Random pinning in a harmonic square-kagome lattice: the zero-point energy

Atoms of mass 1 on the infinite square-kagome lattice (a square array of squares of A sites, whose facing sides form triangles with a shared tip B) have one displacement x each. An A site (2/3 of all) has 2 square bonds and 2 tip bonds, and a B site has 4 tip bonds. A bond costs ½K(x_i − x_j)², with K = 1 (square) and 3 (tip), and each site has a tether ½x². Independently, with probability 1/3, each tether is removed.
Bound the quantum ground-state energy per atom, e, with ħ = 1.

Bounds and ranges, including those in percent, are rounded outwards (lower ends down, upper ends up). Gaps and other percentages come from the printed bounds.

Let ξ = 1 or 0 be the factor on a tether's stiffness, so that ξ_k = ⟨ξᵏ⟩ = 2/3 for every k ≥ 1. With D the force-constant matrix in mass-weighted coordinates, e = ½ tr √D per atom. This is 1.541787 to 1.541788 if every ξ = 1, and 1.443825 to 1.443877 if every ξ = 0. It is jointly concave in the ξ's and, as a trace norm, jointly convex in their square roots. By Jensen's inequality, the uniform crystal with ξ = 2/3 gives e ≤ 1.5109, and that with ξ = 4/9 = ⟨√ξ⟩² gives e ≥ 1.4894. Raising one ξ lowers D^(−1/2), and with it the slope of e in any other, so e is also concave in the probability. Two pure domains thus give e ≥ 2/3 × 1.541787 + 1/3 × 1.443825 ≥ 1.5091.

At most μ₀ = 1 mode per atom can have ω > 0. The moments μ_k = tr Dᵏ per atom are sums over closed walks on the atoms. Staying has the weight (8 + ξ)/m on A and (12 + ξ)/m on B, and stepping along a bond −K/m. Using one tether j times brings a factor ξ_j:
μ₁ = 28/3 + ξ₁ = 10
μ₂ = 116 + (56/3)ξ₁ + ξ₂ = 1162/9
μ₃ = 4900/3 + 348ξ₁ + 28ξ₂ + ξ₃ = 5654/3
μ₄ = 24584 + (19600/3)ξ₁ + (1936/3)ξ₂ + (152/3)ξ₁² + (112/3)ξ₃ + ξ₄ = 794282/27

Now 2e sums ω over the modes, and μ_k sums ω²ᵏ. By Hölder's inequality, e ≤ ½√(μ₀μ₁) ≤ 1.5812 and e ≥ ½√(μ₁³/μ₂) ≥ 1.3915. Polynomials that are nonnegative for ω ≥ 0 and have no odd power beyond ω, summed over the modes, do better:
(ω − 2)²(ω − 4)²(ω² + 12ω + 44) = ω⁶ − 48ω⁴ + 1200ω² − 3456ω + 2816 ≥ 0, so 6912e ≤ 2816μ₀ + 1200μ₁ − 48μ₂ + μ₃, or e ≤ 1.5196.
ω(ω − 3)²(ω − 4)²(61ω³ + 854ω² + 4309ω + 8232) = 61ω⁸ − 3194ω⁶ + 64621ω⁴ − 762480ω² + 1185408ω ≥ 0, so 2370816e ≥ 762480μ₁ − 64621μ₂ + 3194μ₃ − 61μ₄, or e ≥ 1.4790.

Such polynomials with n double roots need the moments up to μ_2n, and the best roots are Gauss nodes. The moments are exact, from an expansion in the fluctuations of ξ with the listed number of terms.
n | μ_2n/μ_(2n−1) | terms | e ≥ | e ≤ | gap/upper bound | seconds from n − 1 to n
2 | 15.6 | 43 | 1.483 | 1.519 | 2.4% | 0.004
3 | 16.6 | 135 | 1.5013 | 1.5118 | 0.69% | 0.004
4 | 17.1 | 403 | 1.5064 | 1.5106 | 0.28% | 0.007
5 | 17.3 | 1152 | 1.50852 | 1.51015 | 0.11% | 0.01
6 | 17.5 | 3228 | 1.50931 | 1.51003 | 0.048% | 0.03
8 | 17.7 | 24252 | 1.509827 | 1.509969 | 0.0094% | 0.2
10 | 17.8 | 176179 | 1.509931 | 1.509961 | 0.0020% | 2
12 | 17.9 | 1253973 | 1.509953 | 1.509960 | 0.00046% | 15
In all, 1.509953 ≤ e ≤ 1.509960.

The random mixture lies 0.053% to 0.055% above two pure domains. At other probabilities, with n = 12:
probability | μ₁ | μ₂ | e ≥ | e ≤ | excess over domains
0.1 | 307/30 | 133.7 | 1.532293 | 1.532296 | 0.019% to 0.020%
0.25 | 121/12 | 130.75 | 1.517965 | 1.517969 | 0.043% to 0.045%
0.5 | 59/6 | 755/6 | 1.493802 | 1.493819 | 0.064% to 0.068%
0.75 | 115/12 | 1451/12 | 1.469152 | 1.469231 | 0.054% to 0.063%
0.9 | 283/30 | 3539/30 | 1.453975 | 1.454178 | 0.02% to 0.04%